Testing the harmonic approximation for a quadratic-plus-quartic potential on the line

(a) A particle on the line has H = −d²/dx² + V with V = x⁴ + 9x² (ħ²/2m = 1). E₀ is its lowest energy among odd states. Let C be the estimate of E₀ from the harmonic approximation at the minimum of V. Prove or refute the claim E₀ ≥ C.
(b) As in (a), with V = 4x⁴ + 9x².

Bounds are rounded outwards (lower ones down, upper ones up). Gaps and percentages come from the rounded numbers as printed.

(a) Writing ψ = xf(|x|) makes f a radial function in 3 dimensions, with ∇²f = f″ + 2f′/x and weight x². Below, x stands for |x|.

V is least at x = 0, where V ≈ 9x², a 3-dimensional oscillator. So C = 3·3 = 9.

For real W(x), integrating ‖f′ + Wf‖² by parts gives H = A†A + U, with A = d/dx + W and U = V + div W − W², where div W = W′ + 2W/x (it is enough to treat f that vanish near x = 0). As A†A ≥ 0, E₀ ≥ inf U, and a number lies under U if the difference can be written with no negative term. With W = ax, U = x⁴ + (9 − a²)x² + 3a, and inf U is largest near a = 3.15. For W = 16x/5,
  div W = 48/5 and W² = 256x²/25
  U = x⁴ − 31x²/25 + 48/5
  U − 46/5 = x⁴ − 31x²/25 + 2/5 = (x² − 31/50)² + 39/2500 ≥ 0
so E₀ ≥ 46/5 = 9.2. That exceeds C, so the claim is true here.

Upper bound. The mean energy of any trial state is at least E₀. The state f = e^(−ax²/2) has ⟨xⁿ⁺²⟩/⟨xⁿ⟩ = (n + 3)/(2a), and kinetic energy 3a/2. So ⟨H⟩ = 3a/2 + 15/(4a²) + 27/(2a), which has a minimum near a = 3.25, and a = 13/4 gives E₀ ≤ 39/8 + 60/169 + 54/13 = 12687/1352 < 9.384.

So 9.200 ≤ E₀ ≤ 9.384, a gap of 2.0% of the height above the bottom of the well. Numerically (uncertified) E₀ ≈ 9.3814. On the same scale the lower bound misses it by 1.9%, and the upper by 0.028%. C = 9 lies below the numerical E₀ by 4.1% of that scale.

(b) V is least at x = 0, where V ≈ 9x², a 3-dimensional oscillator. So C = 3·3 = 9.

With W = ax, U = 4x⁴ + (9 − a²)x² + 3a, and inf U is largest near a = 3.52. For W = 7x/2,
  div W = 21/2 and W² = 49x²/4
  U = 4x⁴ − 13x²/4 + 21/2
  U − 59/6 = 4x⁴ − 13x²/4 + 2/3 = 4(x² − 13/32)² + 5/768 ≥ 0
so E₀ ≥ 59/6 > 9.833. That exceeds C, so the claim is true here.

Upper bound. The state f = e^(−ax²/2) has ⟨xⁿ⁺²⟩/⟨xⁿ⟩ = (n + 3)/(2a), and kinetic energy 3a/2. So ⟨H⟩ = 3a/2 + 15/a² + 27/(2a), which has a minimum near a = 3.78, and a = 11/3 gives E₀ ≤ 11/2 + 135/121 + 81/22 = 1246/121 < 10.298.

A more flexible state does better. Take f = (1 + x²/2)φ with φ = e^(−9x²/4), so that f′/φ = −9x³/4 − 7x/2. Averaging over the normalized φ², ⟨xⁿ⁺²⟩/⟨xⁿ⟩ = (n + 3)/9, so ⟨x²⟩ = 1/3, ⟨x⁴⟩ = 5/27, ⟨x⁶⟩ = 35/243 and ⟨x⁸⟩ = 35/243. Then
  norm = ⟨x⁴/4 + x² + 1⟩ = 5/108 + 1/3 + 1 = 149/108
  kinetic = ⟨81x⁶/16 + 63x⁴/4 + 49x²/4⟩ = 35/48 + 35/12 + 49/12 = 371/48
  potential = ⟨x⁸ + 25x⁶/4 + 13x⁴ + 9x²⟩ = 35/243 + 875/972 + 65/27 + 3 = 6271/972
and E₀ ≤ (371/48 + 6271/972)/(149/108) = 55135/5364 < 10.279.

So 9.833 ≤ E₀ ≤ 10.279, a gap of 4.3% of the height above the bottom of the well. Numerically (uncertified) E₀ ≈ 10.2745. On the same scale the lower bound misses it by 4.3%, and the upper bounds 10.298 and 10.279 by 0.23% and 0.044%. C = 9 lies below the numerical E₀ by 12% of that scale.